Vibrational levels v = 0 to 3 of ²³Na⁹Be⁻

The ¹Σ⁺ state of ²³Na⁹Be⁻, not rotating, is modelled in cm⁻¹ on the whole line by

H = −3.151 d²/dx² + V, V = 1377y² − 10y³ − 50y⁴ + 40y⁵ + 70y⁶, y = 1 − e⁻ˣ < 1.

Here x = 1.1(r − 3.302) for a bond length r in Å, and the reduced mass 6.4742 u gives the kinetic coefficient K = 3.151. V was fitted to CCSD(T)/def2-TZVPPD energies from 2.78 to 4.17 Å (rms error 0.4 cm⁻¹ about its unrounded minimum) and made to keep a single well outside that range; the rounded numbers define H.

Enclose the eigenvalues E₀ < … < E₃. Could a single Morse curve have these 4 levels? All claims are about this model, not about experiment.

Bounds, including derived ones and any figure marked "at least", are rounded outwards (lower ones down, upper ones up). Unless stated otherwise, widths and differences come from the printed numbers.

A lower bound on E₃ from a trial function needs one on E₄ first. The Morse curve M = 1364(y + 0.0009)² − 1 lies under V, since V − M ≈ 0.9989 − 2.455y + 13y² − 10y³ − 50y⁴ + 40y⁵ + 70y⁶ is never negative for y ≤ 1 (Sturm's theorem). Its levels, 131.2357(v + ½) − 3.151(v + ½)² − 1, are lower bounds by the min–max principle: E₀ ≥ 63.8, E₁ ≥ 188.7, E₂ ≥ 307.3, E₃ ≥ 419.7 and E₄ ≥ 525.7.

As trial functions take φ_v = exp(−(20.34 − v)x − 20.84e⁻ˣ) L_v^(40.68 − 2v)(41.68e⁻ˣ), with L a Laguerre polynomial. They are the eigenfunctions of a Morse curve close to 1368.5y², and their mean energies ε and variances σ² are rational. Kato's inequalities, ε − σ²/(β − ε) ≤ E_v ≤ ε + σ²/(ε − α) for E_(v−1) ≤ α < ε < β ≤ E_(v+1), pass each level's best bound so far to its neighbour. Going down, the first step is 421.253281 − 0.18864/(525.7 − 421.253281) for E₃. Going up from E₀ ≤ 65.00442, the first step is 190.149345 + 0.03593/125.144925 for E₁.

v | ε | σ² | lower | upper
0 | 65.004415 | 0.02003 | 65.00425 | 65.00442
1 | 190.149345 | 0.03593 | 190.14904 | 190.14964
2 | 308.848137 | 0.08523 | 308.84737 | 308.84886
3 | 421.253281 | 0.18864 | 421.25147 | 421.25496

Lehmann's method uses all functions at once: if (H − λ)(H − 525.7) is negative on a j-dimensional space, at least j levels lie between λ and 525.7, and as at most 4 lie below that, E_(4−j) > λ. Take exp(−(17.34 + k)x − 20.84e⁻ˣ) for k = 0, …, N − 1, which span φ₀ to φ₃ at N = 4. With Ritz values from above, the widths, in parts per million of the fundamental (125.1 cm⁻¹), are as follows. The first row is the table above, and the others are taken before rounding. Only the first row's time includes optimizing the exponents.

functions | E₀ | E₁ | E₂ | E₃ | time
one each | 1.4 | 4.8 | 12 | 28 | 500 ms
N = 4 | 0.14 | 0.73 | 2.7 | 14 | 5 ms
N = 8 | <0.001 | 0.031 | 0.52 | 3.4 | 9 ms
N = 12 | <0.001 | <0.001 | <0.001 | 0.043 | 20 ms

Combining the same 4 functions divides the width by 10 for E₀, and by 2.0 for E₃. To these digits no ε falls below its level, though only that of φ₀ is an upper bound in general. The best of these enclosures for ²³Na⁹Be⁻, rounded outwards, are:

v | E_v | E_v − 2E_(v−1) + E_(v−2)
0 | [65.00436, 65.00437] | –
1 | [190.14926, 190.14927] | –
2 | [308.84806, 308.84807] | [−6.44612, −6.44608]
3 | [421.25284, 421.25286] | [−6.29404, −6.29399]

A Morse spectrum has equal second differences, so these levels are not one. Extrapolating it from the lowest three gives 3E₂ − 3E₁ + E₀ for v = 3. That lies in [421.10073, 421.10080], and is too low by at least 0.15 cm⁻¹.

Gaps and ratios use the printed bounds unless stated. Intermediate decimals and uncertified values are each rounded from full precision.